Ground-state energy of soft matter in 8 dimensions with the flat-topped repulsion exp(−(r/1.14)⁶)

Identical classical particles lie in 8 dimensions at mean density 1, with the pair energy v(r) = exp(−(r/1.14)⁶). They may coincide. Bound e₀, the infimum of the energy per particle e over all periodic configurations, with any cell and any number of particles in it.

Bounds are rounded outwards (lower ones down, upper ones up). Unless stated otherwise, gaps come from the printed bounds.

Poisson summation gives, for any smooth and rapidly falling radial h,
e = [ĥ(0) − h(0)]/2 + ½ Σ n (v − h)(r) + ½ Σ m ĥ(k),
where n is the mean number of partners at distance r, m ≥ 0 is the Bragg intensity at |k| > 0 (1 for each reciprocal vector of a lattice), and transforms use exp(−2πik·x). The first term is Cohn and Kumar's bound if h ≤ v and ĥ ≥ 0. Numerically v̂(0) = 13.79, and v̂ dips to −0.10 at k = 1.16, so h = v isn't allowed. The E₈ crystal has its first Bragg shell at 1.414, and putting that at the dip would take (1.414/1.16)⁸ = 4.9 particles per site.

The best trial crystal from a wider scan, and four of its rivals, with each pair on a site costing v(0) = 1. Both v and e use the unrounded r, and e covers all shells, with the tail bounded.
crystal | per site | first three r (n) on other sites | v(r) | e, at most
E₈ | 2 | 1.542 (480), 2.181 (4320), 2.671 (13440) | 0.00218, <10⁻¹², <10⁻¹² | 1.0226
E₈ | 3 | 1.622 (720), 2.294 (6480), 2.81 (20160) | 0.000247, <10⁻¹², <10⁻¹² | 1.089
E₈ | 4 | 1.682 (960), 2.378 (8640), 2.913 (26880) | 3.33×10⁻⁵, <10⁻¹², <10⁻¹² | 1.517
D₈ | 4 | 1.542 (448), 2.181 (4544), 2.671 (12544) | 0.00218, <10⁻¹², <10⁻¹² | 1.99
E₈ | 5 | 1.729 (1200), 2.446 (10800), 2.995 (33600) | 5.10×10⁻⁶, <10⁻¹², <10⁻¹² | 2.01
Thick alternating slabs of two crystals do better: E₈ with 3 per site (volume 0.84 per particle, e ≤ 1.24571) and E₈ with 2 per site (volume 1.09 per particle, e ≤ 0.84707). The lever rule gives them 9/25 and 16/25 of the particles, so e₀ ≤ 0.9906.

A certificate of degree 3. With x = 0.8πr² and y = πk²/0.8, the transform takes x, x², x³ times e⁻ˣ to 4 − y, 20 − 10y + y², 120 − 90y + 18y² − y³ times 0.8^(−4) e⁻ʸ. So
h = (0.994 + 0.137x + 0.0663x² − 0.0163x³) e⁻ˣ has
ĥ = 0.8^(−4) (0.912 + 0.667y − 0.2271y² + 0.0163y³) e⁻ʸ.
Interval arithmetic proves h ≤ v and ĥ ≥ 0. It's nearly tight at r = 0 (v = 1.000, h = 0.9940), r = 1.58 (v = 0.0008352, h = 0.0008247) and k = 1.38 (ĥ = 2.3×10⁻⁵). With ĥ(0) = 2.2266 it gives e₀ ≥ 0.61.

Higher degrees, verified in the same way, with the best of five widths. Gaps are relative to the upper bound. The shells (uncertified) are the first with a weight over 0.001 in the relaxed optimum, the cheapest n, m ≥ 0 that obey Poisson's formula to that degree. No configuration need have them.
degree | x/πr² | r (n) | k (m) | lower bound | gap | seconds (for that width)
3 | 0.8 | 0 (0.75), 1.585 (685) | 1.382 (406) | 0.625 | 37% | 0.07
7 | 0.8 | 0 (1.24), 1.576 (587), 2.297 (8001) | 1.288 (262), 1.877 (3576) | 0.8913 | 10% | 0.1
15 | 0.8 | 0 (1.34), 1.574 (565), 2.231 (5274) | 1.272 (241), 1.803 (2253) | 0.9501 | 4.1% | 0.2
27 | 0.8 | 0 (1.35), 1.573 (563), 2.225 (5076) | 1.271 (240), 1.798 (2163) | 0.9540 | 3.7% | 0.3
41 | 1.2 | 0 (1.35), 1.573 (563), 2.225 (5071) | 1.271 (240), 1.798 (2160) | 0.9541 | 3.7% | 0.6
So 0.9541 ≤ e₀ ≤ 0.9906.

The gap, from unrounded values, shell by shell in the best trial state (within a slab, m is multiplied by its density):
crystal, per site | shell | n or m | share of gap
E₈, 3 | r = 0 | 2 | under 0.1%
E₈, 3 | r = 1.587 | 720 | 10.1%
E₈, 3 | k = 1.26 | 286 | 2.2%
E₈, 3 | k = 1.782 | 2571 | 0.8%
E₈, 2 | r = 0 | 1 | under 0.1%
E₈, 2 | r = 1.559 | 480 | 17.0%
E₈, 2 | k = 1.283 | 220 | 2.8%
E₈, 2 | k = 1.814 | 1982 | 0.9%
The density difference between the slabs, which is intensity near k = 0, supplies 62.7%. Farther shells supply 3.5%.

The last h also proves e₀ ≥ 1.4541ρ − 0.5 at every density ρ. If no two particles are closer than r₀, h ≤ v is only needed beyond it, and degree 41 gives e ≥ 0.9577 for r₀ = 0.05, e ≥ 0.9686 for r₀ = 0.1 and e ≥ 1.0134 for r₀ = 0.2. So no configuration that keeps all particles 0.2 apart can reach e₀.